Quantum bond vibrations in a C₂₈H₁₆ skeleton with seven six-membered rings

In a Su–Schrieffer–Heeger model without Coulomb terms, 28 π electrons in all, each of spin ½, move on 28 carbon atoms, bonded along 1–2–3–4–5–6–7–8–9–10–11–12–13–14–1, 4–13, 5–28–27–26–7, 6–11, 8–21–22–23–24–25–20–21, 9–18–19–20, 10–17–16–15–12. The one-electron matrix h has −t on each of the 34 bonds, and each t is the coordinate of its own untruncated oscillator, with the potential (t − 1)²/κ and the quantum ω. In units of an unstrained bond's hopping, κ = 0.5 and ω = 0.05. Enclose the ground energy E, counted from the free oscillators' zero-point energy.

Bounds are rounded outwards (lower ones down, upper ones up), and both terms of a bond's energy are rounded so as to lower it. The tables' gaps come from the printed numbers.

At t = 1, det(x + h) = x²⁸ − 34x²⁶ + 509x²⁴ − 4441x²² + 25193x²⁰ − 98151x¹⁸ + 270382x¹⁶ − 533985x¹⁴ + 757922x¹² − 767080x¹⁰ + 542878x⁸ − 259311x⁶ + 78567x⁴ − 13410x² + 961. The occupied Hückel levels are −2.651, −2.354, −2.057, −2.015, −1.683, −1.465, −1.350, −1.330, −1.180, −1.079, −0.871, −0.753, −0.679, −0.477, which give −39.888. A Lewis structure that doubles 1–14, 2–3, 4–13, 5–28, 6–7, 8–9, 10–17, 11–12, 15–16, 18–19, 20–25, 21–22, 23–24, 26–27, at t = 1.5, gives E ≤ −14·2.5 = −35.

At any geometry the electrons' energy is at least −tr|X|, with X = h − μ, and tr|X| ≤ tr(A + XA⁻¹X)/2 for every matrix A > 0. That is quadratic in the t's, so H lies above a set of softened harmonic oscillators. For μ = 0 and a diagonal A, each atom adds −A/2. A bond gains −ct², with c the mean of 1/A on its two atoms, and its ground energy is −c/(1 − κc) + (ω/2)(√(1 − κc) − 1).
A = 2.1, as in McClelland's bound, gives E ≥ −28·1.05 − 34(0.625 + 0.0032) = −50.7588. Better, take A = 1.9 on the 16 atoms with two bonds and 2.2 on the twelve atoms with three bonds:
eleven bonds of type 2–2: c = 10/19, 1 − κc = 14/19, energy −0.7143 − 0.0036
ten bonds of type 2–3: c = 205/418, 1 − κc = 631/836, energy −0.6498 − 0.0033
13 bonds of type 3–3: c = 5/11, 1 − κc = 17/22, energy −0.5883 − 0.0031
So E ≥ −(16·1.9 + 12·2.2)/2 − 11·0.7179 − 10·0.6531 − 13·0.5914 = −50.5161.

From above, relaxing the bonds to t = 1 + κp, with p the bond order, moves the levels to −3.37, −3.02, −2.67, −2.62, −2.21, −1.89, −1.76, −1.73, −1.53, −1.39, −1.14, −1.02, −0.91, −0.66, at an elastic cost of 5.993. From the unrounded levels, that determinant gives E ≤ −45.868, and mixing in states with one phonon and one electron–hole pair gives E ≤ −45.910 (50 ms). The unrounded levels' HOMO–LUMO gap goes from 0.954 to 1.328. The tables give upper minus lower bound relative to the upper bound's gain over Hückel, here 6.022. The choice A = |X|, with μ at the Fermi level, makes the inequality exact at one geometry. At the relaxed one its diagonal is 1.77, 1.77, 1.73, 2.01, 2.01, 2.00, 2.02, 1.96, 2.00, 2.02, 2.00, 2.01, 2.02, 1.73, 1.70, 1.78, 1.70, 1.73, 1.70, 2.05, 2.03, 1.72, 1.76, 1.77, 1.71, 1.70, 1.78, 1.70. The first two rows are worked above, and each later bound is a separate certificate with a full matrix A.
A | E ≥ | gap
a number | −50.7588 | 81%
by number of bonds | −50.5161 | 76%
|X| with every t ≈ 1.29 | −46.072 | 2.7%
|X| at the relaxed geometry | −46.024 | 1.9%
optimized (10 ms) | −46.024 | 1.9%

At the relaxed geometry the comparison potential touches the true one and is convex, so for classical nuclei that geometry is the global minimum (to 10⁻⁶ in energy). The optimized A leaves frequencies of 0.75 to 0.89 times ω. Against the determinant it loses 0.156, 0.37% of that in the potential's minimum and 99.63% in zero-point energy, while the phonon admixture gains 0.042. Uncertified:
bonds | Hückel p | relaxed t | mean t in the lower bound
1–2 | 0.64 | 1.32 | 1.31
1–14, 2–3 | 0.69 | 1.35 | 1.35
3–4, 13–14 | 0.60 | 1.30 | 1.30
4–5, 12–13 | 0.43 | 1.20 | 1.20
4–13 | 0.56 | 1.29 | 1.29
5–6, 10–11, 11–12 | 0.55 | 1.28 | 1.28
5–28, 12–15 | 0.62 | 1.31 | 1.31
6–7 | 0.54 | 1.28 | 1.28
6–11 | 0.49 | 1.23 | 1.23
7–8 | 0.45 | 1.21 | 1.21
7–26 | 0.60 | 1.31 | 1.30
8–9 | 0.60 | 1.31 | 1.31
8–21 | 0.50 | 1.25 | 1.24
9–10 | 0.44 | 1.21 | 1.21
9–18 | 0.55 | 1.27 | 1.27
10–17 | 0.61 | 1.31 | 1.31
15–16, 27–28 | 0.66 | 1.33 | 1.33
16–17, 26–27 | 0.67 | 1.34 | 1.34
18–19 | 0.74 | 1.38 | 1.38
19–20 | 0.53 | 1.26 | 1.26
20–21 | 0.53 | 1.27 | 1.27
20–25 | 0.56 | 1.28 | 1.28
21–22 | 0.57 | 1.28 | 1.28
22–23 | 0.71 | 1.36 | 1.36
23–24 | 0.61 | 1.30 | 1.30
24–25 | 0.72 | 1.37 | 1.36

one change | range of relaxed t | E ≥, relaxed A | E ≥, optimized A | E ≤ | gap
ω = 0.03 | as above | −45.962 | −45.962 | −45.894 | 1.1%
ω = 0.3 | as above | −46.800 | −46.780 | −46.090 | 11%
ω = 0.5 | as above | −47.420 | −47.367 | −46.208 | 18%
ω = 1 | as above | −48.971 | −48.780 | −46.439 | 36%
κ = 0.1 | 1.04 to 1.07 | −41.118 | −41.118 | −41.092 | 2.2%
κ = 0.2 | 1.08 to 1.15 | −42.346 | −42.346 | −42.297 | 2.0%
κ = 0.3 | 1.12 to 1.23 | −43.573 | −43.573 | −43.501 | 2.0%
κ = 1.2 | 1.43 to 1.95 | −54.595 | −54.593 | −54.361 | 1.6%
κ = 1.5 | 1.52 to 2.21 | −58.272 | −58.270 | −57.994 | 1.5%